Do 5dπ and 5fπ cross in NaH¹¹⁺?

An electron in ℝ³ has H = −½Δ − 11/r_A − 1/r_B in atomic units, with A and B fixed R apart. In ξ = (r_A+r_B)/R and η = (r_B−r_A)/R, the level 5dπ has axial angular momentum m = 1, 2 nodes in ξ and one node in η, and 5fπ has m = 1, one node in ξ and 2 nodes in η (the names are those of the united atom). Are their energies E(R) ever equal?

Bounds are rounded outwards (lower ones down, upper ones up). The column "apart by at least" and the percentage come from the printed bounds.

5dπ starts from charge 12's 5d as −72/25 − 0.1207R². 4pπ and 5dπ never cross, so at large R they end at −121/32 (n = 4 on A) and −121/50 (n = 5 on A), 5dπ with parabolic numbers n₁ = 2, n₂ = 1. There it is about −121/50 − 1/R + 15/(22R²).
5fπ starts from charge 12's 5f as −72/25 − 0.06034R². 3pπ, 4dπ and 5fπ never cross, so at large R they end at −121/18 (n = 3 on A), −121/32 (n = 4 on A) and −121/50 (n = 5 on A), 5fπ with parabolic numbers n₁ = 1, n₂ = 2. There it is about −121/50 − 1/R − 15/(22R²).
These series put 5dπ lower at small R and 5fπ lower at large R.

With E = −2p²/R², 2r_Ar_B(H−E) is the sum of X = −∂(ξ²−1)∂ + 1/(ξ²−1) + p²(ξ²−1) − 12Rξ on ξ > 1 and Y = −∂(1−η²)∂ + 1/(1−η²) + p²(1−η²) − 10Rη on |η| < 1. 5dπ pairs X's third eigenvalue α with Y's second β, and 5fπ the second with the third. As α + β grows with p and vanishes at the level, a level is above a trial energy exactly when its α + β > 0 there. On Laguerre and Legendre series, X and Y are diagonal plus a sum of squares. Dropping the squares beyond a cut gives exact floors under α and β, and zeroing the coefficients beyond it gives ceilings.
At R = 0.25 and p = 0.30023, 5dπ has α ≤ −6.119 and β ≤ 6.117, so α + β ≤ −0.002; 5fπ has α ≥ −12.096 and β ≥ 12.099, so α + β ≥ 0.003. So 5dπ < −2(0.30023/0.25)² < 5fπ.
At R = 0.4 and p = 0.4806, 5dπ has α ≥ −6.263 and β ≥ 6.268, so α + β ≥ 0.005; 5fπ has α ≤ −12.268 and β ≤ 12.256, so α + β ≤ −0.012. So 5fπ < −2(0.4806/0.4)² < 5dπ.
Hence they cross between 0.25 and 0.4. At 0.4, cuts at N Laguerre and L Legendre terms give:
N | L | 5fπ | 5dπ | apart by at least | time
4 | 4 | [−3.30, −2.87] | [−4.23, −2.85] | overlap | 6 ms
5 | 4 | [−3.05, −2.88] | [−3.82, −2.88] | overlap | 6 ms
6 | 4 | [−2.94, −2.88] | [−3.50, −2.88] | overlap | 6 ms
7 | 4 | [−2.94, −2.88] | [−3.24, −2.88] | overlap | 7 ms
8 | 4 | [−2.94, −2.88] | [−3.03, −2.88] | overlap | 7 ms
10 | 6 | [−2.88941, −2.88938] | [−2.88584, −2.88583] | 0.00354 | 7 ms

Bisecting [0.25, 0.4], with cuts that enclose each level to 1/30 of their difference before rounding:
R | 5dπ | 5fπ | lower | N, L (each the larger of the two levels')
0.3 | [−2.88595, −2.88593] | [−2.88537, −2.88536] | 5dπ | 12, 6
0.35 | [−2.88629, −2.88625] | [−2.88727, −2.88725] | 5fπ | 10, 6
0.32 | [−2.886148, −2.886147] | [−2.886090, −2.886089] | 5dπ | 11, 7
0.34 | [−2.88626, −2.88625] | [−2.88687, −2.88685] | 5fπ | 11, 6
0.33 | [−2.88622, −2.88621] | [−2.88648, −2.88646] | 5fπ | 11, 6
0.325 | [−2.886184, −2.886183] | [−2.886278, −2.886275] | 5fπ | 11, 7
0.322 | [−2.8861629, −2.8861628] | [−2.8861644, −2.8861642] | 5fπ | 13, 7
0.321 | [−2.886156, −2.886155] | [−2.886127, −2.886126] | 5dπ | 11, 7
A crossing lies in [0.321, 0.322], a range of 0.31%. The product RE falls as R grows, by the virial theorem, so the energy there is between 0.322×(−2.8862)/0.321 ≥ −2.896 and 0.321×(−2.8861)/0.322 ≤ −2.877, using long cuts for 5dπ's floor at 0.322 and its ceiling at 0.321.

There, uncertified, 5dπ has kinetic energy 2.8885, ⟨ξ⟩ = 6.66 and ⟨η⟩ = −0.04 in its eigenfunctions of X and Y, and 5fπ has 2.8982, 9.03 and −0.05, so the slopes differ by 0.0097/0.321 ≈ 0.030. Both have m = 1, yet the non-crossing rule fails, because α is a further conserved quantity: about −6.18 for 5dπ and −12.2 for 5fπ.

Since RE falls, on a stretch [x, y] the difference 5dπ − 5fπ is at least (y × 5dπ's floor at y − x × 5fπ's ceiling at x)/y:
on [0.789, 0.8], (0.789×2.909 − 0.8×2.856)/0.8 ≥ 0.0130;
on [0.778, 0.789], (0.778×2.909 − 0.789×2.857)/0.789 ≥ 0.0114;
on [0.768, 0.778], (0.768×2.908 − 0.778×2.859)/0.778 ≥ 0.0116;
on [0.758, 0.768], (0.758×2.908 − 0.768×2.86)/0.768 ≥ 0.0101;
on [0.7482, 0.758], (0.7482×2.907 − 0.758×2.861)/0.758 ≥ 0.00841;
on [0.7389, 0.7482], (0.7389×2.907 − 0.7482×2.862)/0.7482 ≥ 0.00886;
on [0.73, 0.7389], (0.73×2.906 − 0.7389×2.863)/0.7389 ≥ 0.00799;
on [0.4, 0.40001], (0.4×2.8893 − 0.40001×2.8859)/0.40001 ≥ 0.00332.
With 191 more such stretches, not shown, that excludes a crossing from 0.4 to 0.8.